An infinite planar polyene chain of GeH, with a cell of 7.4 bohr and model ions

The chain runs along x with period a = 7.4 bohr, and each cell holds Ge at (0, 1.05, 0), (1/2, −1.05, 0) and H at (0, 3.95, 0), (1/2, −3.95, 0), given as (x/a, y, z) with y and z in bohr. The atoms are clamped model ions, with Z = 4, r_c = 0.95 for Ge, and Z = 1, r_c = 0 for H (a bare nucleus). They repel as point charges, and attract an electron by −Z[erf(2r/r_c + 2) + erf(2r/r_c − 2)]/2r. Electrons, N = 10 per cell, move in all of three-dimensional space with kinetic energy p²/2 and repulsion 1/r (atomic units). Bound the ground-state energy per cell, e, in the limit of long periodic supercells.

Bounds are rounded outwards (lower ones down, upper ones up). Gaps and percentages come from the printed numbers.

From below. Replace the repulsion by erf(r/s)/r with s = 1.9, which is smaller and has a positive Fourier transform. Its energy then lies above its tangent at any reference charge (Onsager). Neutralize each ion by Gaussian clouds ∝ exp(−r²/w²), with the charges Ge 2.2 (w = 2) + 1.8 (w = 1.9); H 0.6 (w = 0.8) + 0.4 (w = 1.7). The electrons become independent, and a cloud of charge q adds q erf(r/√(w² + s²))/r to its ion's potential, which makes it short-ranged:

r | 0.6 | 1 | 2 | 4 | 5
Ge | 0.64 | −0.65 | −0.60 | −0.038 | −0.0076
H | −1.2 | −0.53 | −0.10 | −0.0036 | −0.00052

The constants per cell are −N/(s√π) = −2.969 for the electrons' self-energy, −5.827 for the clouds', and 1.036 from the leftover repulsions Σqq′ erfc(d/√(w² + w′² + s²))/d between sites at distance d. They come from these pairs, at unrounded d:

pair | d | number per cell | energy
Ge–H | 2.900 | 2 | 0.469
Ge–Ge | 4.254 | 2 | 0.549
Ge–H | 6.220 | 4 | 0.009
Ge–Ge | 7.400 | 2 | 0.008
others | – | – | 0.0005

Neumann walls can only lower the levels, so cut space at a centred tube of cross-section 16 × 11. Outside it the potential exceeds −0.0068, so nothing there lies below the Fermi level, −0.0902. Each screened ion's potential is negative from the walls on, so adding its mirror images lowers the potential inside and makes it periodic. Those bands are certified with 4561 cosine and plane waves, where a Schur complement for the others costs 0.073, and on 18 k-points, where concavity in k costs 0.0028. With both allowances they sum to at least −3.235, and the occupied ones, with all but the farthest waves' part of that complement, are:

band | parity | near k = 0 | sampled range | electrons | energy
1 | even in z | −0.547 | −0.547 to −0.481 | 2 | −1.043
2 | even in z | −0.397 | −0.466 to −0.397 | 2 | −0.843
3 | even in z | −0.272 | −0.287 to −0.272 | 2 | −0.556
4 | even in z | −0.204 | −0.284 to −0.204 | 2 | −0.512
5 | odd in z | −0.150 | −0.150 to −0.078 | 1.78 | −0.229
6 | even in z | −0.090 | −0.090 to −0.005 | 0.22 | −0.020
The energies total −3.203. Concavity, the farthest waves and rounding take off another 0.032.

From above. Take Bloch orbitals that vanish on the walls (4029 waves, periodic parts frozen around each of 6 k-points). Confining the electric field to the tube can only raise its energy (Thomson), which bounds the electrostatics by an Ewald sum over mirror images, whose cores only repel. The freezing damps exchange at separation r by no more than a factor 1 − (r/24)², and what lies beyond is negative and dropped.

trial state | kinetic | ions and Hartree ≤ | exchange ≤ | e ≤ | time
unpolarized | 3.782 | −9.768 | −2.590 | −8.57 | 2 s

The lower bound depends on the clouds as follows, each with its own s. The sums list the three constants in the order above, and gaps are relative to the trial state's exchange energy.

clouds | s | constants + bands | e ≥ | gap to −8.57, over 2.590 | time
points (w = 0) | 2.6 | −2.170 − 7.378 + 0.474 − 2.955 | −12.03 | 134% | 25 s
Ge 4 (w = 2); H 1 (w = 1.1) | 1.9 | −2.969 − 5.758 + 1.061 − 3.331 | −11.00 | 94% | 25 s
Ge 2.2 (w = 2) + 1.8 (w = 1.9); H 0.6 (w = 0.8) + 0.4 (w = 1.7) | 1.9 | −2.969 − 5.827 + 1.036 − 3.235 | −11.00 | 94% | 26 s

At fixed clouds, s trades two losses, measured here in the best trial state: the dropped repulsion erfc(r/s)/r, mirror images included, and the energy of the density's fluctuations about its mean.

s | dropped repulsion | fluctuations | constants + bands | e ≥
0.85 | 0.247 | 4.27 | −6.638 − 6.863 + 0.551 − 0.673 | −13.63
1.3 | 0.562 | 2.19 | −4.340 − 6.449 + 0.711 − 1.469 | −11.55
1.9 | 1.15 | 1.11 | −2.969 − 5.827 + 1.036 − 3.235 | −11.00
2.4 | 1.77 | 0.704 | −2.351 − 5.315 + 1.399 − 5.033 | −11.30
2.8 | 2.31 | 0.515 | −2.015 − 4.932 + 1.742 − 6.571 | −11.78

The walls can also be moved in. The spreads are the electrons' uncertified rms y and z.

tube | potential outside ≥ | e ≥ (Neumann) | spread | e ≤ (Dirichlet) | spread
13 × 8 | −0.084 | −11.09 | 2.40, 1.38 | −8.43 | 2.35, 1.27
14 × 9 | −0.038 | −11.03 | 2.40, 1.36 | −8.51 | 2.38, 1.32
16 × 11 | −0.0068 | −11.00 | 2.38, 1.36 | −8.57 | 2.40, 1.38

So −11.00 ≤ e ≤ −8.57, a gap of 0.243 per electron. Per cell it is 94% of the trial exchange energy and 28% of the upper bound's size. Narrowing the tube to 13 × 8 costs 0.09 below and 0.14 above. At s = 1.9 the two losses make up 47.3% and 45.7% of the gap, and the band sum's allowances 3.1%, which leaves 3.9% for the rest.